Using the spin of an open shell in a 2-RDM bound: 5 electrons in 6 orbitals of the radical [BeH][N][AlH2]

The radical AlBeH₃N (SMILES [BeH][N][AlH2]). It lies in the yz plane. Bond lengths in Å: Be–N 1.52. We keep 5 electrons in 6 localized ROHF/6-31G* orbitals of the doublet, and freeze the other 22. Filled in the mean field: 1 = σ(Be–N), 2 = px(N). Half filled: 3 = py(N). Empty: 4 = px(Be), 5 = py(Be), 6 = σ*(Be–N).

H = Σ h_pq E_pq + ½ Σ (pq|rs)(E_pq E_rs − δ_qr E_ps), where E_pq = a_p†a_q + b_p†b_q, and a and b annihilate up and down electrons. Our bounds are for this finite model, defined by these rounded integrals, with h_pq = h_qp, (pq|rs) = (qp|rs) = (rs|pq) and all others zero. All energies are in millihartree.
h11 = −3171, h22 = −2482, h33 = −2568, h44 = −1374, h55 = −1340, h66 = −1669, h16 = 466, h24 = 315, h35 = 262
(11|11) = 739, (11|22) = 551, (11|33) = 580, (11|44) = 357, (11|55) = 348, (11|66) = 535, (22|22) = 544, (22|33) = 516, (22|44) = 308, (22|55) = 284, (22|66) = 415, (33|33) = 598, (33|44) = 300, (33|55) = 303, (33|66) = 432, (44|44) = 359, (44|55) = 324, (44|66) = 345, (55|55) = 361, (55|66) = 342, (66|66) = 446
(12|12) = 82, (13|13) = 89, (14|14) = 13, (15|15) = 12, (16|16) = 106, (23|23) = 27, (24|24) = 47, (25|25) = 4, (26|26) = 21, (34|34) = 5, (35|35) = 39, (36|36) = 22, (45|45) = 18, (46|46) = 40, (56|56) = 41
(11|16) = −151, (11|24) = −74, (11|35) = −65, (22|16) = −108, (22|24) = −94, (22|35) = −73, (33|16) = −121, (33|24) = −89, (33|35) = −93, (44|16) = 1, (44|24) = 12, (44|35) = 5, (55|16) = 6, (55|24) = 9, (55|35) = 15, (66|16) = −72, (66|24) = −28, (66|35) = −25
(12|14) = −11, (12|26) = −13, (12|46) = 35, (13|15) = −8, (13|36) = −18, (13|56) = 35, (14|26) = 15, (14|46) = 9, (15|36) = 14, (15|56) = 12, (16|24) = 51, (16|35) = 47, (23|25) = −5, (23|34) = −7, (23|45) = 7, (24|35) = 34, (25|34) = 4, (25|45) = 4, (26|46) = 9, (34|45) = 3, (36|56) = 7

How cheaply can we narrow the window on the energy E of the lowest doublet, and how much comes from its spin alone? The variational 2-RDM (two-electron reduced density matrix) lower bound, or bootstrap, is a semidefinite program. Its unknowns are the one- and two-body moments (expectation values), and it minimizes ⟨H⟩ under conditions that the true state meets. The moments that it finds, the minimizer, need not be those of any state. They can be taken real, and averaged over spin rotations and the changes of orbitals' signs that leave H unchanged. For an open shell, averaging over rotations makes the program smaller but the bound weaker. We start with the sum rules ⟨N⟩ = 5, ⟨E_pq N⟩ = 5⟨E_pq⟩ and ⟨S²⟩ = ¾, and with ⟨O†O⟩ ≥ 0 for every O that removes two electrons (the P condition), adds two (Q) or moves one (G). Our plan from the start is to take the state with Sz = S in place of the average over rotations. In the first step we compare that with some cheap conditions, and then we set a target for the gap. At each later step we try further conditions, going on to larger ones, up to a limit, if none gains much. We shortlist them by their results, and from that list keep the cheapest that meets the target, or else the cheapest that gains at least two thirds as much as the best.

For orbital 1, say, α1 = a1†a1, β1 = b1†b1, α1′ = 1 − α1, n1 = E11, m1 = 2 − n1, q1 = n1 − 1, S1 is its spin, and z1, s1 and d1 project on zero, single and double occupation. A configuration lists the number of electrons in each orbital. The upper bound comes from a trial state, here the lowest doublet eigenvector, at −8494.115. Its main configurations, with their weights rounded down, are 221000 98.2%, 111101 0.34%, 211100 0.33%, 201200 0.27%, 021002 0.24%, 210110 0.23%. Numbers are computed in floating point unless they are called proved. Proved bounds are rounded outwards. Unproved energies and gains can be off by 1 in their last digit, as we round them so that they add up. Working uses the printed numbers, an expectation value given without working uses the unrounded moments, and a 0 may be a small number rounded.

Step 1. P, Q and G give −8497.165, which leaves a gap of 3.050. We show a few of the moments, rounded, in units of 10⁻⁴. We mostly pick ones that differ a lot from the trial state's, or that a test below depends on.
moment | meaning | trial state | minimizer
d6 | σ*(Be–N) doubly occupied | 27 | 39
m2 | holes in px(N) | 159 | 339
q3 | excess electrons in py(N) | −41 | 94
z1 | σ(Be–N) empty | 26 | 46
m2n4 | holes in px(N) times electrons in px(Be) | 207 | 290
S3·S6 | spin correlation of py(N) and σ*(Be–N) | −4 | −11
E42E53 | electrons from px(N) to px(Be) and from py(N) to py(Be) | −660 | −881
Against the trial state, the minimizer changes the terms of H that move no electrons by +4.44. Among the others, it saves most on moving two electrons from px(N) and py(N) to px(Be) and py(Be) (−1.40), then an electron from σ(Be–N) to σ*(Be–N) (−1.20), then a pair from σ(Be–N) to σ*(Be–N) (−0.96).

In this step we search separately for inequalities that involve the total spin, and reserve up to two numbered tests for them, even if other kinds of test promise more. To find the other numbered tests, we scan thousands of simple inequalities and equations at the minimizer, and pick a few that it breaks, favouring short ones with a large estimated gain.

(1) While σ*(Be–N) holds one electron, the other orbitals have spin 0 or 1, to make ½ in all. Then S6·S = ½(S² + S6² − (S − S6)²) is ¾ or −¼. So S6·S ≥ −¼ s6.
⟨S6·S⟩ = ⟨¾ s6 + S1·S6 + S2·S6 + S3·S6 + S4·S6 + S5·S6⟩ = ¾(45) + (−23) + 2 + (−11) + (−17) + (−12) = −27.25
⟨¼ s6 + S6·S⟩ = ¼(45) + (−27.25) = −16, which is impossible. The trial state gives 13.2. Mixing in 16/29.2 ≈ 55% of the trial state would repair it, so alone it can close at most that much of the gap.

(2) Let T = S1 + S6, the spin of σ(Be–N) and σ*(Be–N), and R = S − T. They must couple to spin ½, so T·S = ½(S² + T² − R²) is 0 if T² = 0, and otherwise has these ranges: T² = ¾, −¼ to ¾; T² = 2, −½ to 1. So T² + 3 T·S ≥ 0.
⟨T²⟩ = ⟨¾ s1 + ¾ s6 + 2 S1·S6⟩ = ¾(34) + ¾(45) + 2(−23) = 13.25
⟨T·R⟩ = ⟨S1·S2 + S1·S3 + S1·S4 + S1·S5 + S2·S6 + S3·S6 + S4·S6 + S5·S6⟩ = −23 + (−4) + 4 + 3 + 2 + (−11) + (−17) + (−12) = −58
With T·S = T² + T·R, ⟨T² + 3 T·S⟩ = ⟨4 T² + 3 T·R⟩ = 4(13.25) + 3(−58) = −121, which is impossible. The trial state gives 51. So alone it can close at most 121/172 ≈ 70% of the gap.

(3) X = m2 − n4, or 2 less the electrons in px(N) and px(Be), takes integer values, so X² ≥ X.
⟨X⟩ = ⟨m2 − n4⟩ = 339 − 183 = 156
⟨X²⟩ = ⟨m2 + n4 + 2 z2 + 2 d4 − 2 m2n4⟩ = 339 + 183 + 2(56) + 2(30) − 2(290) = 114
⟨½X(X − 1)⟩ = ½(114) − ½(156) = −21, which is impossible. The trial state gives 5.5. So alone it can close at most 21/26.5 ≈ 79% of the gap.

Erdahl's T1 condition is ⟨O†O + OO†⟩ ≥ 0 for any sum O of products of three annihilators. The three-body terms cancel. T2 is like T1, but for products of a creator followed by two annihilators. T2′ extends T2 by letting each of its two squares add its own single annihilators, on any of the same orbitals, to O. Braces limit O to some orbitals. Three sets in braces give the orbitals for each of O's three factors. Doublet or quartet limits O to that spin. We can ask that a few orbitals have a positive reduced density matrix, with only the electron numbers and spins that the other orbitals can complete. Its higher moments are new unknowns, shared with any other condition on those orbitals.
A condition's cost is its number of Lagrange multipliers: one for an equation or inequality, and r(r + 1)/2 for each spin block with r rows, which makes 2034 for P, Q and G. Its least eigenvalue is that of its matrix at the current minimizer, in the moments' units, with a row for each distinct product of operators. Its gain is the rise in the bound when we add it and solve again. A density matrix has a row for each allowed state. Higher moments are chosen to make the least eigenvalue as large as possible, even where kept conditions share them.
Instead of averaging over rotations, we can take the member |ψ⟩ of the multiplet with Sz = S. Its up and down moments are then separate unknowns, the sum rules say that N↑ − 3, N↓ − 2 and S₊ = Σ a_p†b_p annihilate it, and each block has one change in Sz instead of one spin.
To search for good orbitals for a type of condition, we estimate the gains of many choices, solve with up to three of the most promising, and list the best. Other candidates may just take the orbitals of a numbered test. In all we solve with 12 conditions, and list 9.
condition | cost | least eigenvalue | gain
(3) alone | 1 | – | 0.042
(2) alone | 1 | – | 0.185
(1) alone | 1 | – | 0.037
(2) for every choice of orbitals | 15 | – | 0.185
T1 on {1,3,5,6} | 220 | −16 | 0.459
density matrices of {1,2,6}, {1,3,6} and {1,4,6} | 312 | −1.4 | 0.845
doublet T1 on {1,3}{1,3,6}{2,3,4,5} | 435 | −22 | 0.532
T2′ on {1,6}†{1,3,5,6}{1,3,5,6} | 898 | −23 | 0.815
P, Q and G for Sz = S | 5772 | – | 2.181
Taking Sz = S gains most in this table, but we put a low cap on the others' cost. Adding all of T1 instead would gain 1.739 at a cost of 2695. As planned, we take Sz = S from now on, and the gap falls to 0.869. We set a target of 0.15.

Step 2.
moment | meaning | trial state | minimizer
q3 | excess electrons in py(N) | −41 | −13
α2 − β2 | spin density of px(N) | 34 | 66
α3 − β3 | spin density of py(N) | 9929 | 9901
E31E63 | electrons from σ(Be–N) to py(N) and from py(N) to σ*(Be–N) | 309 | 379
E41E62 | electrons from σ(Be–N) to px(Be) and from px(N) to σ*(Be–N) | 168 | 56

The negative eigenvalues of the whole T1 matrix, over spin orbitals, add up to −214 in those units, with most weight on products of the orbitals 126 (10%), 136 (7%), 166 (6%) and 146 (5%). Those of T2 add up to −979, led by 2†16 (4%), 6†16 (4%), 1†16 (3%) and 3†16 (3%).

(4) This tests the amplitude for moving an electron from σ(Be–N) to σ*(Be–N) with the T2 operators u = b6†a1a6, v = b3†a3a6 and w = b4†a1a4, writing (u,v) for ⟨u†v + vu†⟩.
(u,u) = ⟨α1α6β6′ + α1′α6′β6⟩ = ⟨α6 − α1′α6 + α1′β6 − α6β6⟩ = 54 − 50 + 30 − 32 = 2
(v,v) = ⟨α3β3′α6 + α3′β3α6′⟩ = ⟨β3 − α3β3 + α3α6 − β3α6⟩ = 43 − 24 + 41 − 15 = 45
(w,w) = ⟨α1α4β4′ + α1′α4′β4⟩ = ⟨α4 − α1′α4 + α1′β4 − α4β4⟩ = 72 − 10 + 16 − 27 = 51
(u,v) = ⟨−a3†b6†b3a1⟩ = −17
(u,w) = ⟨−a4†b6†b4a6⟩ = −12
(v,w) = 0
For O = 4u + v + w, (O,O) = 16(2) + 45 + 51 + 8(−17) + 8(−12) + 2(0) = −104, which is impossible. The trial state gives 59.

(5) In a doublet, the spins of px(N) and py(N) are correlated equally along every axis, since S2·S3 − 3 S2z S3z has spin 2, which can't couple ½ to ½.
⟨S2·S3 − 3 S2z S3z⟩ = ⟨½ α2′α3 − ½ β2′α3 − ½ α2′β3 − a2†b3†b2a3 + ½ β2′β3⟩ = ½(50) − ½(104) − ½(16) − (−6) + ½(43) = −7.5, which is impossible.

Spin-resolved P, Q and G count only the part of O|ψ⟩ whose spin equals its Sz = M ≥ 0. With O′ = [S₊, O] and O″ = [S₊, O′], its squared norm is ⟨O†O⟩ − ⟨O′†O′⟩/(2M + 2) + ⟨O″†O″⟩/(2(2M + 2)(2M + 3)). The quadrupole sum rules say that all two-body operators of spin 2 have zero expectation in a doublet.
We solve with 11 conditions, and list 8.
condition | cost | least eigenvalue | gain
(4) with any coefficients | 6 | −5.8 | 0.040
quadrupole sum rules | 120 | – | 0.189
T2 on {3,4,5}†{1,6}{1,6} | 252 | −8.1 | 0.112
T1 on {1,2,3,6} | 620 | −8.8 | 0.170
spin-resolved Q | 786 | −2.3 | 0.008
spin-resolved P | 786 | −5.3 | 0.049
T1 on {1,3}{5,6}{1,2,3,5,6} | 1128 | −8.9 | 0.180
spin-resolved G | 3294 | −9.6 | 0.266
We keep the quadrupole sum rules, and the gap falls to 0.680.

Step 3. The unit is now 10⁻⁵.
moment | meaning | trial state | minimizer
q3 | excess electrons in py(N) | −406 | −152
m1n6 | holes in σ(Be–N) times electrons in σ*(Be–N) | 1551 | 1763
α2 − β2 | spin density of px(N) | 338 | 632
α3 − β3 | spin density of py(N) | 99288 | 98963
E41E62 | electrons from σ(Be–N) to px(Be) and from px(N) to σ*(Be–N) | 1677 | 828

The negative eigenvalues of T1 add up to −1216, led by 166 (10%), 126 (10%), 146 (7%) and 116 (6%). Those of T2 add up to −5724, led by 3†16 (5%), 2†16 (5%), 6†16 (4%) and 1†16 (4%).

(6) X = α6 + β6 − β1′ takes integer values, so X(X − 1) ≥ 0.
⟨½X(X − 1)⟩ = ⟨β1′ − β1′α6 − β1′β6 + α6β6⟩ = 623 − 391 − 567 + 309 = −26, which is impossible. The trial state gives 36.

We solve with 15 conditions, and list 10.
condition | cost | least eigenvalue | gain
density matrix of {1,6} | 26 | – | 0.010
T1 on {1,2,4,6} | 620 | −78 | 0.137
spin-resolved Q | 786 | −16 | 0.006
spin-resolved P | 786 | −11 | 0.014
T2 on {1,2,6}†{3}{2,4,6} | 846 | −89 | 0.102
T1 on {1,3}{2,6}{1,2,3,4,6} | 1128 | −74 | 0.119
T2′ on {1,2,6} | 1896 | −47 | 0.099
T2 on {1,2,4,6}†{3}{1,2,4,6} | 2624 | −96 | 0.120
T1 on {1,2,3,5,6} | 2660 | −103 | 0.240
spin-resolved G | 3294 | −36 | 0.147
We keep T1 on {1,2,3,5,6}, and the gap falls to 0.440.

Step 4.
moment | meaning | trial state | minimizer
q3 | excess electrons in py(N) | −406 | −158
m2n6 | holes in px(N) times electrons in σ*(Be–N) | 464 | 586
α2 − β2 | spin density of px(N) | 338 | 600
α3 − β3 | spin density of py(N) | 99288 | 98967
E41E62 | electrons from σ(Be–N) to px(Be) and from px(N) to σ*(Be–N) | 1677 | 1271
Against the trial state, the minimizer changes the terms of H that move no electrons by +0.98. Among the others, it saves most on moving two electrons from σ(Be–N) and px(N) to px(Be) and σ*(Be–N) (−0.35), then an electron from px(N) to px(Be) (−0.21), then a pair from σ(Be–N) to σ*(Be–N) (−0.20).

The negative eigenvalues of T1 add up to −775, led by 126 (7%), 146 (7%), 235 (6%) and 234 (6%). Those of T2 add up to −3377, led by 6†16 (4%), 1†16 (3%), 2†14 (3%) and 2†16 (3%).

(7) This tests the amplitude for moving two electrons from σ(Be–N) and px(Be) to px(N) and σ*(Be–N) with the T1 operators u = a1b2a6, v = a1a2b6, w = a1b1a4 and x = b2a3a5.
(u,u) = ⟨α1β2α6 + α1′β2′α6′⟩ = ⟨α6 + α1′β2′ − α1′α6 − β2′α6⟩ = 548 + 163 − 464 − 193 = 54
(v,v) = ⟨α1α2β6 + α1′α2′β6′⟩ = ⟨β6 + α1′α2′ − α1′β6 − α2′β6⟩ = 562 + 66 − 280 − 166 = 182
(w,w) = ⟨α1β1α4 + α1′β1′α4′⟩ = ⟨α4 + α1′β1′ − α1′α4 − β1′α4⟩ = 720 + 298 − 93 − 207 = 718
(x,x) = ⟨β2α3α5 + β2′α3′α5′⟩ = ⟨β2′ − β2′α3 − β2′α5 + α3α5⟩ = 1262 − 999 − 203 + 40 = 100
(u,v) = ⟨−a2†b6†b2a6⟩ = 66
(u,w) = ⟨a6†b2†b1a4⟩ = −202
(u,x) = ⟨−a3†a5†a6a1⟩ = 26
(v,w) = ⟨−a2†b6†b1a4⟩ = −347
(v,x) = 0
(w,x) = 0
For O = 9u + 6v + 5w − 2x, (O,O) = 81(54) + 36(182) + 25(718) + 4(100) + 108(66) + 90(−202) − 36(26) + 60(−347) − 24(0) − 20(0) = −3532, which is impossible. The trial state gives 697.

We solve with 14 conditions, and list 11.
condition | cost | least eigenvalue | gain
(7) with any coefficients | 10 | −25 | 0.023
spin-resolved Q | 786 | −3.1 | 0.001
spin-resolved P | 786 | −4.8 | 0.010
T2 on {1,2,6}†{3}{2,4,6} | 846 | −46 | 0.038
density matrices of {1,2,6}, {1,3,6}, {1,4,6} and {2,3,4} | 872 | – | 0.102
T1 on {1,2}{1,3}{4,5,6} | 1020 | −27 | 0.042
T1 on {1,2}{1,2,3}{2,3,4,5,6} | 1916 | −32 | 0.083
T1 on {1,2,3,4,6} | 2660 | −46 | 0.114
spin-resolved G | 3294 | −19 | 0.071
T2′ on {1,2,4,6}†{1,6}{1,2,4,6} | 6272 | −69 | 0.165
all of T1 | 8610 | −83 | 0.276
We keep all of T1, and the gap falls to 0.164.

Step 5.
moment | meaning | trial state | minimizer
m2 | holes in px(N) | 1587 | 1719
q3 | excess electrons in py(N) | −406 | −322
α2 − β2 | spin density of px(N) | 338 | 408
α3 − β3 | spin density of py(N) | 99288 | 99195
E41E62 | electrons from σ(Be–N) to px(Be) and from px(N) to σ*(Be–N) | 1677 | 1336

The whole T1 matrix has hardly any negative part. The negative eigenvalues of T2 add up to −294, led by 6†16 (8%), 4†26 (4%), 2†14 (4%) and 4†24 (4%).

We solve with 8 conditions, and list 6.
condition | cost | least eigenvalue | gain
spin-resolved P | 786 | −2.1 | 0.002
spin-resolved Q | 786 | −2.7 | 0.002
T1 on {1,2,3,4,5} | 2660 | 1.5 | 0.000
spin-resolved G | 3294 | −2.4 | 0.014
T2′ on {1,2,4,6}†{1,6}{1,2,4,6} | 6272 | −6.1 | 0.007
T2 on {1,2,4,6}†{1,2,6}{1,4,6} | 7080 | −6.3 | 0.007
The last addition has cut the gain of T2′ on {1,2,4,6}†{1,6}{1,2,4,6} from 0.165 to 0.007. We keep spin-resolved G, and the gap falls to 0.150.

That meets the target, to these digits. All three spin-resolved conditions and the quadrupole sum rules, in place of our additions, would leave 0.519. Leaving out each addition in turn would lose 0.023, 0.000, 0.219 and 0.014. For comparison, P, Q and G for Sz = S would leave 0.186 with all of T1 at a cost of 8610, or 0.013 with all of T2′ at a cost of 109632.

For the conditions that we kept, the Lagrange multipliers write H as a constant plus terms with nonnegative expectation values (a sum-of-squares certificate, too long to print). Rounding them and the trial state, checking in exact arithmetic and rounding the result outwards proves −8494.265 ≤ E ≤ −8494.115.
Evaluating the certificate in the trial state shows where the remaining gap is, rounded so as to add up: 0.011 in P, 0.003 in Q, 0.003 in G, 0.035 in all of T1 and 0.098 in spin-resolved G. The other conditions have under 0.001 each.